Bounds without integrals for a linear-plus-quartic potential in three dimensions

(a) A particle in three dimensions has H = −∇² + V with V = r⁴/2 + r/4 (ħ²/2m = 1). E₀ is its lowest energy with angular momentum ℓ = 1. Enclose E₀ between the extremes of local energies.
(b) As in (a), with V = r⁴/2 + r/2.
(c) As in (a), with V = r⁴/2 + r.

Bounds are rounded outwards (lower ones down, upper ones up). Gaps and percentages come from the rounded numbers as printed.

(a) Writing ψ = rYf(r), with Y a spherical harmonic, makes f a radial function in 5 dimensions, with ∇²f = f″ + 4f′/r and weight r⁴.

The positive function φ = exp(−∫W dr) has the local energy U = Hφ/φ = V + div W − W², where div W = W′ + 4W/r. Barta's inequality gives E₀ ≥ inf U. If φ has finite energy, its energy is an average of U, so E₀ ≤ sup U too.

With W = br² + a, U = (1/2 − b²)r⁴ − 2abr² + (6b + 1/4)r − a² + 4a/r, and inf U is largest near a = 0.727 and b = 0.696. For W = 11r²/16 + 3/4,
  div W = 33r/8 + 3/r and W² = 121r⁴/256 + 33r²/32 + 9/16
  U = 7r⁴/256 − 33r²/32 + 35r/8 − 9/16 + 3/r
  r(U − 23/4) = 7r⁵/256 − 33r³/32 + 35r²/8 − 101r/16 + 3 = (r − 6/5)²[(r − 3)²(7r/256 + 147/640) + 1401r/6400 + 31/1920] + 17r²/3000 + 3r/1250 ≥ 0
so E₀ ≥ 23/4 = 5.75.

The same form can make sup U small instead. For W = 13r²/12 − 1/12,
  div W = 13r/2 − 1/(3r) and W² = 169r⁴/144 − 13r²/72 + 1/144
  U = −97r⁴/144 + 13r²/72 + 27r/4 − 1/144 − 1/(3r)
  r(877/125 − U) = 97r⁵/144 − 13r³/72 − 27r²/4 + 126413r/18000 + 1/3 = (r − 7/5)²(97r³/144 + 679r²/360 + 13609r/3600 + 69/500) + 2357/37500 ≥ 0
so E₀ ≤ 877/125 < 7.02. Here φ = e^(r/12 − 13r³/36) decays.

So 5.75 ≤ E₀ ≤ 7.02, a gap of 21% of the height above the bottom of the well. Numerically (uncertified) E₀ ≈ 5.951. On the same scale the lower bound misses it by 3.4%, and the upper by 18%.

(b) With W = br² + a, U = (1/2 − b²)r⁴ − 2abr² + (6b + 1/2)r − a² + 4a/r, and inf U is largest near a = 0.763 and b = 0.695. For W = 17r²/25 + 4/5,
  div W = 102r/25 + 16/(5r) and W² = 289r⁴/625 + 136r²/125 + 16/25
  U = 47r⁴/1250 − 136r²/125 + 229r/50 − 16/25 + 16/(5r)
  r(U − 6) = 47r⁵/1250 − 136r³/125 + 229r²/50 − 166r/25 + 16/5 = (r − 1)²[(47/1250)r(r − 2)² + (141/625)(r − 469/188)² + 14137/94000] + (r − 639/500)² + 3079/250000 ≥ 0
so E₀ ≥ 6.

The same form can make sup U small instead. For W = 9r²/8 − 1/8,
  div W = 27r/4 − 1/(2r) and W² = 81r⁴/64 − 9r²/32 + 1/64
  U = −49r⁴/64 + 9r²/32 + 29r/4 − 1/64 − 1/(2r)
  r(89/12 − U) = 49r⁵/64 − 9r³/32 − 29r²/4 + 1427r/192 + 1/2 = r(r − 7/5)²(49r²/64 + 343r/160 + 6753/1600) + (183/500)(r − 7/6)² + 26r/1875 + 11/6000 ≥ 0
so E₀ ≤ 89/12 < 7.42. Here φ = e^(r/8 − 3r³/8) decays.

So 6.00 ≤ E₀ ≤ 7.42, a gap of 23% of the height above the bottom of the well. Numerically (uncertified) E₀ ≈ 6.258. On the same scale the lower bound misses it by 4.1%, and the upper by 19%.

(c) With W = br² + a, U = (1/2 − b²)r⁴ − 2abr² + (6b + 1)r − a² + 4a/r, and inf U is largest near a = 0.835 and b = 0.695. For W = 11r²/16 + 13/16,
  div W = 33r/8 + 13/(4r) and W² = 121r⁴/256 + 143r²/128 + 169/256
  U = 7r⁴/256 − 143r²/128 + 41r/8 − 169/256 + 13/(4r)
  r(U − 33/5) = 7r⁵/256 − 143r³/128 + 41r²/8 − 9293r/1280 + 13/4 = (r − 1)²[(r − 3)²(7r/256 + 7/32) + r/32 + 21/40] + (81/160)(r − 11/9)² ≥ 0
so E₀ ≥ 33/5 = 6.6.

The same form can make sup U small instead. For W = 9r²/8 − 1/8,
  div W = 27r/4 − 1/(2r) and W² = 81r⁴/64 − 9r²/32 + 1/64
  U = −49r⁴/64 + 9r²/32 + 31r/4 − 1/64 − 1/(2r)
  r(65/8 − U) = 49r⁵/64 − 9r³/32 − 31r²/4 + 521r/64 + 1/2 = r(r − 17/12)²(49r²/64 + 833r/384 + 13297/3072) + (4433/27648)(r − 7/4)² + 2189r/147456 + 3967/442368 ≥ 0
so E₀ ≤ 65/8 < 8.13. Here φ = e^(r/8 − 3r³/8) decays.

So 6.60 ≤ E₀ ≤ 8.13, a gap of 22% of the height above the bottom of the well. Numerically (uncertified) E₀ ≈ 6.864. On the same scale the lower bound misses it by 3.8%, and the upper by 18%.